Frustration among twelve commuting Pauli strings on five qubits

Each site has a spin ½ with Pauli matrices X, Y, Z, and a string is a product of these. Using the relations among its commuting terms, find the lowest eigenvalue E₀ of
  (a) H = −4Z₁Z₂ − 2Z₃X₄ − 4Z₃Z₅ − 5X₄Z₅ − 2Y₁Y₂Z₃ − 2Y₁Y₂X₄ − 4X₁X₂X₄ − 4Y₁Y₂Z₅ − 2X₁X₂Z₅ + 5Z₁Z₂Z₃Z₅ − 2Z₁X₃Y₄Y₅ − 3Z₂X₃Y₄Y₅
  (b) H = −2Z₁Y₂ − Z₃Y₄ − Z₃X₅ − 2Y₄X₅ − 2X₁Z₂Z₃ − 2Y₁X₂Z₃ − Y₁X₂Y₄ + 2X₁Z₂Y₄ + 2Y₁X₂X₅ − 2Z₁Y₂Z₃Y₄ − 2Z₁Y₃X₄Z₅ + Z₁Y₃Z₄Y₅
  (c) H = 4X₁Y₂ + 3Y₃X₄ − 4Y₃Z₅ − 3X₄Z₅ − 3Y₁X₂Y₃ − 3Z₁Z₂X₄ + 4Y₁X₂X₄ − 2Y₁X₂Z₅ − 3X₁Y₂Y₃X₄ − 3X₁X₃Y₄X₅ − 5X₁Z₃Z₄X₅ − 2Z₁X₂Z₃Z₄Y₅
  (d) H = −2X₁X₂ − 2Y₃X₄ − 3Y₃X₅ − 3X₄X₅ − Z₁Z₂Y₃ − 3Z₁Z₂X₄ − Y₁Y₂X₄ − 2Z₁Z₂X₅ + X₁X₂Y₃X₅ + X₁X₂X₄X₅ − X₁Z₃Y₄Y₅ − X₂X₃Z₄Y₅

(a) Give each string the sign that H favours: g₁ = Z₁Z₂, g₂ = Z₃X₄, g₃ = Z₃Z₅, g₄ = X₄Z₅, g₅ = Y₁Y₂Z₃, g₆ = Y₁Y₂X₄, g₇ = X₁X₂X₄, g₈ = Y₁Y₂Z₅, g₉ = X₁X₂Z₅, g₁₀ = −Z₁Z₂Z₃Z₅, g₁₁ = Z₁X₃Y₄Y₅, g₁₂ = Z₂X₃Y₄Y₅. With the projectors uₖ = (1 − gₖ)/2,
  H = −39 + 8u₁ + 4u₂ + 8u₃ + 10u₄ + 4u₅ + 4u₆ + 8u₇ + 8u₈ + 4u₉ + 10u₁₀ + 4u₁₁ + 6u₁₂.

Where a product is −1, at least one factor is −1. Among the frustrated products are
  g₁g₃g₁₀ = (Z₁Z₂Z₃Z₅)(−Z₁Z₂Z₃Z₅) = −1, so u₁ + u₃ + u₁₀ ≥ 1
  g₆g₇g₁₁g₁₂ = (−Z₁Z₂)(Z₁X₃Y₄Y₅)(Z₂X₃Y₄Y₅) = (−Z₂X₃Y₄Y₅)(Z₂X₃Y₄Y₅) = −1, so u₆ + u₇ + u₁₁ + u₁₂ ≥ 1
With weights 8 and 4 they add up to 8u₁ + 8u₃ + 4u₆ + 4u₇ + 8u₁₀ + 4u₁₁ + 4u₁₂ ≥ 12. No coefficient exceeds H's, so E₀ ≥ −39 + 12 = −27.

The strings g₁, g₂, g₃, g₅ and g₁₁ are independent, so some state has g₁ = g₁₁ = −1, g₂ = g₃ = g₅ = 1. In it
  g₄ = g₂g₃ = 1
  g₆ = g₂g₅ = 1
  g₇ = −g₁g₂g₅ = 1
  g₈ = g₃g₅ = 1
  g₉ = −g₁g₃g₅ = 1
  g₁₀ = −g₁g₃ = 1
  g₁₂ = g₁g₁₁ = 1
It pays for g₁ and g₁₁, and has energy −39 + 8 + 4 = −27. The bounds meet, so E₀ = −27.

(b) Let g₁ = Z₁Y₂, g₂ = Z₃Y₄, g₃ = Z₃X₅, g₄ = Y₄X₅, g₅ = X₁Z₂Z₃, g₆ = Y₁X₂Z₃, g₇ = Y₁X₂Y₄, g₈ = −X₁Z₂Y₄, g₉ = −Y₁X₂X₅, g₁₀ = Z₁Y₂Z₃Y₄, g₁₁ = Z₁Y₃X₄Z₅, g₁₂ = −Z₁Y₃Z₄Y₅. Then
  H = −20 + 4u₁ + 2u₂ + 2u₃ + 4u₄ + 4u₅ + 4u₆ + 2u₇ + 4u₈ + 4u₉ + 4u₁₀ + 4u₁₁ + 2u₁₂.

Among the frustrated products are
  g₁g₅g₆ = (−Y₁X₂Z₃)(Y₁X₂Z₃) = −1, so u₁ + u₅ + u₆ ≥ 1
  g₂g₅g₈ = (X₁Z₂Y₄)(−X₁Z₂Y₄) = −1, so u₂ + u₅ + u₈ ≥ 1
  g₃g₆g₉ = (Y₁X₂X₅)(−Y₁X₂X₅) = −1, so u₃ + u₆ + u₉ ≥ 1
  g₄g₇g₉ = (Y₁X₂X₅)(−Y₁X₂X₅) = −1, so u₄ + u₇ + u₉ ≥ 1
With weights 2, 2, 2 and 2 they add up to 2u₁ + 2u₂ + 2u₃ + 2u₄ + 4u₅ + 4u₆ + 2u₇ + 2u₈ + 4u₉ ≥ 8, so E₀ ≥ −20 + 8 = −12.

The strings g₁, g₂, g₃, g₅ and g₁₁ are independent, so some state has g₁ = g₂ = g₃ = g₁₁ = 1, g₅ = −1. In it
  g₄ = g₂g₃ = 1
  g₆ = −g₁g₅ = 1
  g₇ = −g₁g₂g₅ = 1
  g₈ = −g₂g₅ = 1
  g₉ = g₁g₃g₅ = −1
  g₁₀ = g₁g₂ = 1
  g₁₂ = g₂g₃g₁₁ = 1
It pays for g₅ and g₉, and has energy −20 + 4 + 4 = −12. The bounds meet, so E₀ = −12.

(c) Let g₁ = −X₁Y₂, g₂ = −Y₃X₄, g₃ = Y₃Z₅, g₄ = X₄Z₅, g₅ = Y₁X₂Y₃, g₆ = Z₁Z₂X₄, g₇ = −Y₁X₂X₄, g₈ = Y₁X₂Z₅, g₉ = X₁Y₂Y₃X₄, g₁₀ = X₁X₃Y₄X₅, g₁₁ = X₁Z₃Z₄X₅, g₁₂ = Z₁X₂Z₃Z₄Y₅. Then
  H = −39 + 8u₁ + 6u₂ + 8u₃ + 6u₄ + 6u₅ + 6u₆ + 8u₇ + 4u₈ + 6u₉ + 6u₁₀ + 10u₁₁ + 4u₁₂.

Among the frustrated products are
  g₂g₃g₄ = (−X₄Z₅)(X₄Z₅) = −1, so u₂ + u₃ + u₄ ≥ 1
  g₂g₁₀g₁₁ = (−X₁Z₃Z₄X₅)(X₁Z₃Z₄X₅) = −1, so u₂ + u₁₀ + u₁₁ ≥ 1
  g₄g₇g₈ = (−Y₁X₂Z₅)(Y₁X₂Z₅) = −1, so u₄ + u₇ + u₈ ≥ 1
  g₅g₇g₁₀g₁₁ = (−Y₃X₄)(X₁X₃Y₄X₅)(X₁Z₃Z₄X₅) = (−X₁Z₃Z₄X₅)(X₁Z₃Z₄X₅) = −1, so u₅ + u₇ + u₁₀ + u₁₁ ≥ 1
With weights 2, 4, 4 and 2 they add up to 6u₂ + 2u₃ + 6u₄ + 2u₅ + 6u₇ + 4u₈ + 6u₁₀ + 6u₁₁ ≥ 12, so E₀ ≥ −39 + 12 = −27.

The strings g₁, g₂, g₃, g₅ and g₁₀ are independent, so some state has g₁ = g₂ = g₃ = g₅ = 1, g₁₀ = −1. In it
  g₄ = −g₂g₃ = −1
  g₆ = g₁g₂g₅ = 1
  g₇ = g₂g₅ = 1
  g₈ = g₃g₅ = 1
  g₉ = g₁g₂ = 1
  g₁₁ = −g₂g₁₀ = 1
  g₁₂ = −g₂g₃g₅g₁₀ = 1
It pays for g₄ and g₁₀, and has energy −39 + 6 + 6 = −27. The bounds meet, so E₀ = −27.

(d) Let g₁ = X₁X₂, g₂ = Y₃X₄, g₃ = Y₃X₅, g₄ = X₄X₅, g₅ = Z₁Z₂Y₃, g₆ = Z₁Z₂X₄, g₇ = Y₁Y₂X₄, g₈ = Z₁Z₂X₅, g₉ = −X₁X₂Y₃X₅, g₁₀ = −X₁X₂X₄X₅, g₁₁ = X₁Z₃Y₄Y₅, g₁₂ = X₂X₃Z₄Y₅. Then
  H = −21 + 4u₁ + 4u₂ + 6u₃ + 6u₄ + 2u₅ + 6u₆ + 2u₇ + 4u₈ + 2u₉ + 2u₁₀ + 2u₁₁ + 2u₁₂.

Among the frustrated products are
  g₁g₃g₉ = (X₁X₂Y₃X₅)(−X₁X₂Y₃X₅) = −1, so u₁ + u₃ + u₉ ≥ 1
  g₁g₄g₁₀ = (X₁X₂X₄X₅)(−X₁X₂X₄X₅) = −1, so u₁ + u₄ + u₁₀ ≥ 1
With weights 2 and 2 they add up to 4u₁ + 2u₃ + 2u₄ + 2u₉ + 2u₁₀ ≥ 4, so E₀ ≥ −21 + 4 = −17.

The strings g₁, g₂, g₃, g₅ and g₁₁ are independent, so some state has g₁ = −1, g₂ = g₃ = g₅ = g₁₁ = 1. In it
  g₄ = g₂g₃ = 1
  g₆ = g₂g₅ = 1
  g₇ = −g₁g₂g₅ = 1
  g₈ = g₃g₅ = 1
  g₉ = −g₁g₃ = 1
  g₁₀ = −g₁g₂g₃ = 1
  g₁₂ = −g₁g₂g₁₁ = 1
It pays for g₁, and has energy −21 + 4 = −17. The bounds meet, so E₀ = −17.